The hyperfine ground state of a copper complex with 26 nuclei

A spin 1/2, S₁, has H = Σ A S₁·I (model values, MHz) with 1 × ⁶³Cu (I = 3/2, A = 60), 8 × ³¹P (I = 1/2, A = 50), 4 × ³⁵Cl (I = 3/2, A = 24), 4 × ¹H (I = 1/2, A = 20), 1 × ³¹P (I = 1/2, A = 8) and 8 × ³¹P (I = 1/2, A = −2). Bound the lowest energy E₀.

Bounds are rounded outwards (lower ones down, upper ones up), term by term in the sums for δ. Errors come from the printed bounds.

E₀ is at least the sum of the minima of H's parts, and for spins a ≤ b a dot product lies between −a(b+1) and ab. Nucleus by nucleus, E₀ ≥ −60×(1/2)×(3/2 + 1) − 8×50×(1/2)×(1/2 + 1) − 4×24×(1/2)×(3/2 + 1) − 4×20×(1/2)×(1/2 + 1) − 8×(1/2)×(1/2 + 1) − 8×2×(1/2)×(1/2) = −565.

Call the groups' total spins S₂ to S₇. A star of bonds has no sign problem, so by Perron–Frobenius the ground state has each at its largest size, K = 3/2 for S₂, 8×1/2 = 4 for S₃, 4×3/2 = 6 for S₄, 4×1/2 = 2 for S₅, 1/2 for S₆ and 8×1/2 = 4 for S₇. Lieb–Mattis gives its total spin, S = |3/2 + 4 + 6 + 2 + 1/2 − 4 − 1/2| = 19/2. The collinear state gives E₀ ≤ −(1/2)×(60×3/2 + 50×4 + 24×6 + 20×2 + 8×1/2 + 2×4) = −243, and group by group E₀ ≥ −60×(1/2)×(3/2 + 1) − 50×(1/2)×(4 + 1) − 24×(1/2)×(6 + 1) − 20×(1/2)×(2 + 1) − 8×(1/2)×(1/2 + 1) − 2×(1/2)×4 = −324.

Slice the couplings into nested layers, each with one coupling to a sum of spins S(…):
  10 S₁·S₂ ≥ −10×(1/2)×(3/2 + 1) = −12.5
  26 S₁·S(2,3) ≥ −26×(1/2)×(11/2 + 1) = −84.5
  4 S₁·S(2,3,4) ≥ −4×(1/2)×(23/2 + 1) = −25
  12 S₁·S(2,3,4,5) ≥ −12×(1/2)×(27/2 + 1) = −87
  8 S₁·S(2…6) ≥ −8×(1/2)×(14 + 1) = −60
  −2 S₁·S₇ ≥ −2×(1/2)×4 = −4
So E₀ ≥ −273.

The negative couplings give at least −4, and the positive ones can be treated better. For spin 1/2 and A > 0 the ground state has every group up and the central spin down, mixed with single flip-flops. Its energy is −ΣAK/2 − δ, where the secular equation reads δ = Σ A²K/(2ΣAK + 2δ − A). Here 2ΣAK = 956 and A²K = 60²×3/2 = 5400, 50²×4 = 10000, 24²×6 = 3456, 20²×2 = 800, 8²×1/2 = 32. The right side falls with δ, so upper and lower bounds alternate, starting from half the largest A:
  δ ≤ 30 gives δ ≥ 5400/956 + 10000/966 + 3456/992 + 800/996 + 32/1008 ≥ 5.64 + 10.35 + 3.48 + 0.8 + 0.03 = 20.3
  δ ≥ 20.3 gives δ ≤ 5400/936.6 + 10000/946.6 + 3456/972.6 + 800/976.6 + 32/988.6 ≤ 5.77 + 10.57 + 3.56 + 0.82 + 0.04 = 20.76
  δ ≤ 20.76 gives δ ≥ 5400/937.52 + 10000/947.52 + 3456/973.52 + 800/977.52 + 32/989.52 ≥ 5.759 + 10.553 + 3.55 + 0.818 + 0.032 = 20.712
  δ ≥ 20.712 gives δ ≤ 5400/937.424 + 10000/947.424 + 3456/973.424 + 800/977.424 + 32/989.424 ≤ 5.761 + 10.555 + 3.551 + 0.819 + 0.033 = 20.719
So E₀ ≥ −4 − (956/4 + 20.719) = −263.719.

From above, couple spins of sizes a and b to c (a ⊗ b → c), step by step. In a coupled state Sᵢ acts as gᵢS(X) (projection theorem), with g = 1 at first. Joining X to Y adds the energy G times the product S(X)·S(Y), where G = Σ A gᵢgⱼ over the bonds between them:
  Align S(2,3,4,5) to 27/2: g = 1/9 for spin 3/2, 4/27 for spin 2, 8/27 for spin 4 and 4/9 for spin 6.
  S₁ with S(2,3,4,5), 1/2 ⊗ 27/2 → 13: product (182 − 0.75 − 195.75)/2 = −7.25, G = 60×(1/9) + 50×(8/27) + 24×(4/9) + 20×(4/27) = 316/9, energy −2291/9; g scales by (0.75 − 7.25)/182 = −1/28 and 29/28.
  S(1…5) with S₆, 13 ⊗ 1/2 → 27/2: product (195.75 − 182 − 0.75)/2 = 6.5, G = 8×(−1/28) = −2/7, energy −13/7; g scales by (182 + 6.5)/195.75 = 26/27 and 1/27.
  S(1…6) with S₇, 27/2 ⊗ 4 → 19/2: product (99.75 − 195.75 − 20)/2 = −58, G = −2×(−13/378) = 13/189, energy −754/189.
So E₀ ≤ −2291/9 − 13/7 − 754/189 < −260.40, with S = 19/2.

Diagonalizing 1578 states certifies −263.658 ≤ E₀ ≤ −263.657 MHz. Measured from the upper end, and relative to the 20.657 that it gains below the collinear state, the errors are 1459% for nuclei, 292% for groups, 45% for layers, 0.30% for δ and 16% for the coupled state. At total Sᶻ = 19/2, ⟨Sᶻ⟩ ≈ −0.445 for S₁, 1.444 for S₂, 3.861 for S₃, 5.826 for S₄, 1.944 for S₅, 0.489 for S₆ and −3.619 for S₇.